A local energy with a node for a well with exponential walls

(a) A particle on the line has H = −d²/dx² + V with V = 4e^(−2x) − e^(−x) + 4e^x + e^(2x) (ħ²/2m = 1). E₀ < E₁ < … are its levels. Bound the excited level E₁.
(b) As in (a), with V = 4e^(−2x) − e^(−x) + 4e^x + 2e^(2x).
(c) As in (a), with V = 4e^(−2x) − e^(−x) + 4e^x + 4e^(2x).

Bounds are rounded outwards (lower ones down, upper ones up). Gaps and percentages come from the rounded numbers as printed.

(a) Put y = e^(−x) > 0, so that y′ = −y and V = 4y² − y + 4/y + 1/y².

Let ξ = P exp(−∫W dx) have one node. States that vanish at ξ's node form a subspace of codimension one, on which Barta's argument works on each side, so E₁ ≥ inf U with U = Hξ/ξ = V + W′ − W² + (2WP′ − P″)/P. W is chosen to cancel the pole, and primes mean d/dx.

Take P = y − 4/5 and W = 22/(25y) − 2y. Then
  2WP′ − P″ = 4y² − y − 44/25 = (4y + 11/5)(y − 4/5)
  V + W′ − W² = y + 88/25 + 122/(25y) + 141/(625y²)
  U = 5y + 143/25 + 122/(25y) + 141/(625y²)
  y²(U − 783/50) = 5y³ − 497y²/50 + 122y/25 + 141/625 = (y − 1)²(5y + 3/50) + 207/1250 ≥ 0
so E₁ ≥ 783/50 = 15.66.

Upper bound. The eigenvalues of H on any two-dimensional subspace, its Ritz values, lie above E₀ and E₁ in turn. Take φ = y⁴ e^(−9y/2) and the orthogonal χ = (y − 8/9)φ. Matrix elements are taken as (g, Hh) = ∫(g′h′ + Vgh). Averaging over the normalized φ², ⟨yⁿ⁺¹⟩/⟨yⁿ⟩ = (n + 8)/9, so ⟨1/y²⟩ = 27/14, ⟨1/y⟩ = 9/7, ⟨y⟩ = 8/9, ⟨y²⟩ = 8/9, ⟨y³⟩ = 80/81 and ⟨y⁴⟩ = 880/729. Then
  (φ, Hφ) = ⟨97y²/4 − 37y + 16 + 4/y + 1/y²⟩ = 194/9 − 296/9 + 16 + 36/7 + 27/14 = 493/42
  (φ, Hχ) = ⟨97y³/4 − 1135y²/18 + 476y/9 − 92/9 − 23/(9y) − 8/(9y²)⟩ = 1940/81 − 4540/81 + 3808/81 − 92/9 − 23/7 − 12/7 = −25/81
  (χ, Hχ) = ⟨97y⁴/4 − 802y³/9 + 9553y²/81 − 4924y/81 + 529/81 + 112/(81y) + 64/(81y²)⟩ = 21340/729 − 64160/729 + 76424/729 − 39392/729 + 529/81 + 16/9 + 32/21 = 9659/5103
  ‖χ‖² = ⟨y² − 16y/9 + 64/81⟩ = 8/9 − 128/81 + 64/81 = 8/81
The Ritz values solve (E − 493/42)(E − 9659/504) = 625/648, so E₀ ≤ 2225/144 − √((3743/1008)² + 625/648) < 11.62 and E₁ ≤ 2225/144 + √((3743/1008)² + 625/648) < 19.30.

So 15.66 ≤ E₁ ≤ 19.30, a gap of 50% of the spacing E₁ − E₀ (7.34). Numerically (uncertified) E₁ ≈ 18.832. On the same scale the lower bound misses it by 43%, and the upper by 6.4%.

(b) Put y = e^(−x) > 0, so that y′ = −y and V = 4y² − y + 4/y + 2/y².

Take P = y − 1 and W = 11/(8y) − 15y/8. Then
  2WP′ − P″ = 15y²/4 − y − 11/4 = (15y/4 + 11/4)(y − 1)
  V + W′ − W² = 31y²/64 + 7y/8 + 165/32 + 43/(8y) + 7/(64y²)
  U = 31y²/64 + 37y/8 + 253/32 + 43/(8y) + 7/(64y²)
  y²(U − 37/2) = 31y⁴/64 + 37y³/8 − 339y²/32 + 43y/8 + 7/64 = (y − 1)²(31y²/64 + 179y/32 + 7/64) ≥ 0
so E₁ ≥ 37/2 = 18.5.

Upper bound. Take φ = y⁴ e^(−4y) and the orthogonal χ = (y − 1)φ. Averaging over the normalized φ², ⟨yⁿ⁺¹⟩/⟨yⁿ⟩ = (n + 8)/8, so ⟨1/y²⟩ = 32/21, ⟨1/y⟩ = 8/7, ⟨y⟩ = 1, ⟨y²⟩ = 9/8, ⟨y³⟩ = 45/32 and ⟨y⁴⟩ = 495/256. Then
  (φ, Hφ) = ⟨20y² − 33y + 16 + 4/y + 2/y²⟩ = 45/2 − 33 + 16 + 32/7 + 64/21 = 551/42
  (φ, Hχ) = ⟨20y³ − 57y² + 53y − 12 − 2/y − 2/y²⟩ = 225/8 − 513/8 + 53 − 12 − 16/7 − 64/21 = −1/3
  (χ, Hχ) = ⟨20y⁴ − 81y³ + 119y² − 69y + 10 + 2/y²⟩ = 2475/64 − 3645/32 + 1071/8 − 69 + 10 + 64/21 = 3613/1344
  ‖χ‖² = ⟨y² − 2y + 1⟩ = 9/8 − 2 + 1 = 1/8
The Ritz values solve (E − 551/42)(E − 3613/168) = 8/9, so E₀ ≤ 277/16 − √((1409/336)² + 8/9) < 13.02 and E₁ ≤ 277/16 + √((1409/336)² + 8/9) < 21.62.

So 18.50 ≤ E₁ ≤ 21.62, a gap of 38% of the spacing E₁ − E₀ (8.17). Numerically (uncertified) E₁ ≈ 21.060. On the same scale the lower bound misses it by 31%, and the upper by 6.9%.

(c) Put y = e^(−x) > 0, so that y′ = −y and V = 4y² − y + 4/y + 4/y².

Take P = y − 9/8 and W = 63/(32y) − 2y. Then
  2WP′ − P″ = 4y² − y − 63/16 = (4y + 7/2)(y − 9/8)
  V + W′ − W² = y + 63/8 + 191/(32y) + 127/(1024y²)
  U = 5y + 91/8 + 191/(32y) + 127/(1024y²)
  y²(U − 89/4) = 5y³ − 87y²/8 + 191y/32 + 127/1024 = 5y(y − 87/80)² + 71y/1280 + 127/1024 ≥ 0
so E₁ ≥ 89/4 = 22.25.

Upper bound. Take φ = y⁵ e^(−9y/2) and the orthogonal χ = (y − 10/9)φ. Averaging over the normalized φ², ⟨yⁿ⁺¹⟩/⟨yⁿ⟩ = (n + 10)/9, so ⟨1/y²⟩ = 9/8, ⟨1/y⟩ = 1, ⟨y⟩ = 10/9, ⟨y²⟩ = 110/81, ⟨y³⟩ = 440/243 and ⟨y⁴⟩ = 5720/2187. Then
  (φ, Hφ) = ⟨97y²/4 − 46y + 25 + 4/y + 4/y²⟩ = 5335/162 − 460/9 + 25 + 4 + 9/2 = 1241/81
  (φ, Hχ) = ⟨97y³/4 − 697y²/9 + 730y/9 − 214/9 − 4/(9y) − 40/(9y²)⟩ = 10670/243 − 76670/729 + 7300/81 − 214/9 − 4/9 − 5 = −263/729
  (χ, Hχ) = ⟨97y⁴/4 − 980y³/9 + 14431y²/81 − 9676y/81 + 2104/81 − 320/(81y) + 400/(81y²)⟩ = 138710/2187 − 431200/2187 + 1587410/6561 − 96760/729 + 2104/81 − 320/81 + 50/9 = 20054/6561
  ‖χ‖² = ⟨y² − 20y/9 + 100/81⟩ = 110/81 − 200/81 + 100/81 = 10/81
The Ritz values solve (E − 1241/81)(E − 10027/405) = 69169/65610, so E₀ ≤ 8116/405 − √((637/135)² + 69169/65610) < 15.22 and E₁ ≤ 8116/405 + √((637/135)² + 69169/65610) < 24.87.

So 22.25 ≤ E₁ ≤ 24.87, a gap of 28% of the spacing E₁ − E₀ (9.27). Numerically (uncertified) E₁ ≈ 24.348. On the same scale the lower bound misses it by 23%, and the upper by 5.6%.